Three different atoms in a one-dimensional trap

Atoms A, B and C of masses 3, 1 and 6 move on a continuous line, each in a harmonic trap with ħ = ω = 1. Pairs repel by gδ(x − x′), with g(AB) = 1, g(AC) = 5 and g(BC) = 2. E is the second level of even parity of the internal motion, without the centre of mass's ½.

Bounds are rounded outwards (lower ones down, upper ones up). Gaps come from the printed numbers.

In mass-scaled coordinates this is a plane oscillator, where a pair of reduced mass μ makes a δ line of strength γ = g√μ: 1√(3/4) = 0.86603 for AB, 5√2 = 7.0711 for AC and 2√(6/7) = 1.8516 for BC. Each ordering fills a wedge of angle φ, with cos²φ = (3/4) × 2/3² = 1/6 (65.905°) for BAC, cos²φ = (3/4) × (6/7)/1² = 9/14 (36.699°) for ABC and cos²φ = 2 × (6/7)/6² = 1/21 (77.396°) for ACB. Free levels are 1, 3, 3, 3, 5, 5, 5, 5, …, and hard cores on all three pairs give 1 + 180°/65.905° in BAC, so 3 ≤ E ≤ 3.732.

In the free states with (2, 0), (1, 1) and (0, 2) quanta along and across AB, √π V = 0.86603 × [[1, 0, 0], [0, 0, 0], [0, 0, 1/2]] + 7.0711 × [[3/8, −0.1318, 5/24], [−0.1318, 5/12, 0.3953], [5/24, 0.3953, 17/24]] + 1.8516 × [[187/392, −0.3146, 135/392], [−0.3146, 135/196, −0.0242], [135/392, −0.0242, 131/392]] ≈ [[4.401, −1.514, 2.111], [−1.514, 4.222, 2.750], [2.111, 2.750, 6.060]], with eigenvalues 0.605, 5.799 and 8.279, so first order estimates 3 + 0.605/√π = 3.341.

Weinstein weakens each line by letting it act on only n Hermite modes. With G their free resolvent, each negative eigenvalue of 1/γ + G(ε) is a level lifted above ε. Take ε = 3.08 and the mode exp(−x²/2), which leaves 2.58 for the motion across. On one line G = Γ(−1.04)/2Γ(−0.54) = −3.4546. Between lines √π G = Σⱼ C(2j, j) 4⁻ʲ cos²ʲφ/(2j + 1 − ε):
AB and AC: −1/2.08 − (1/12)/0.08 + (1/96)/1.92 + (5/3456)/3.92 + 0.000211/5.92 + …, so the whole series gives G = −0.8557
AB and BC: −1/2.08 − (9/28)/0.08 + (243/1568)/1.92 + 0.0830/3.92 + 0.0467/5.92 + …, so G = −2.4724
AC and BC: −1/2.08 − (1/42)/0.08 + (1/1176)/1.92 + 3.37×10⁻⁵/3.92 + 1.41×10⁻⁶/5.92 + …, so G = −0.4389.
On AB, AC and BC, 1/γ + G = [[1.1547 − 3.4546, −0.8557, −2.4724], [−0.8557, 0.1414 − 3.4546, −0.4389], [−2.4724, −0.4389, 0.5401 − 3.4546]], with eigenvalues −5.47, −2.98 and −0.076. Of four free levels under 3.08, one can stay, so E ≥ 3.08. At 3.13, [[−0.933, −0.623, −1.593], [−0.623, −1.946, −0.368], [−1.593, −0.368, −1.548]] lifts two of four, too few.

Rayleigh–Ritz with polynomials in each wedge's polar coordinates gives upper bounds. Gaps are relative to the shift from 3, about 0.210.
n | trial functions | lower | upper | gap | time
1 | hard cores | 3.08 | 3.74 | 314% | 0.17 s
2 | 19 | 3.209 | 3.221 | 5.7% | 0.21 s
4 | 61 | 3.210133 | 3.210166 | 0.016% | 0.25 s
8 | 127 | 3.2101494 | 3.2101542 | 0.0023% | 0.37 s
16 | 271 | 3.2101525 | 3.2101541 | 0.00076% | 0.85 s
32 | 433 | 3.21015350 | 3.21015401 | 0.00024% | 1.6 s
So 3.21015350 ≤ E ≤ 3.21015401. Eight modes give 3.098 without AB (whose trial ⟨V⟩ is 0.117), 3.209 without AC (whose trial ⟨V⟩ is 0.0002) and 3.179 without BC (whose trial ⟨V⟩ is 0.020).

The same methods enclose the other low levels of this symmetry.
level | free | bounds (lower at n = 8) | all cores hard
lowest | 1 | [2.6924, 2.6939] | 1 + 180°/77.396° ≈ 3.326 in ACB
third | 3 | [4.26460, 4.26490] | 3 + 180°/77.396° ≈ 5.326 in ACB
fourth | 3 | [4.5873, 4.5917] | 1 + 360°/77.396° ≈ 5.651 in ACB
fifth | 5 | [5.185372, 5.185381] | 3 + 180°/65.905° ≈ 5.731 in BAC
sixth | 5 | [5.358985, 5.358989] | 1 + 180°/36.699° ≈ 5.905 in ABC

Scaling all couplings:
g(AB), g(AC), g(BC) | lower at n = 16 | upper
0.1, 0.5, 0.2 | 3.0320418 | 3.0320420
0.5, 2.5, 1 | 3.1289942 | 3.1289944
2, 10, 4 | 3.326360 | 3.326380
10, 50, 20 | 3.624202 | 3.624216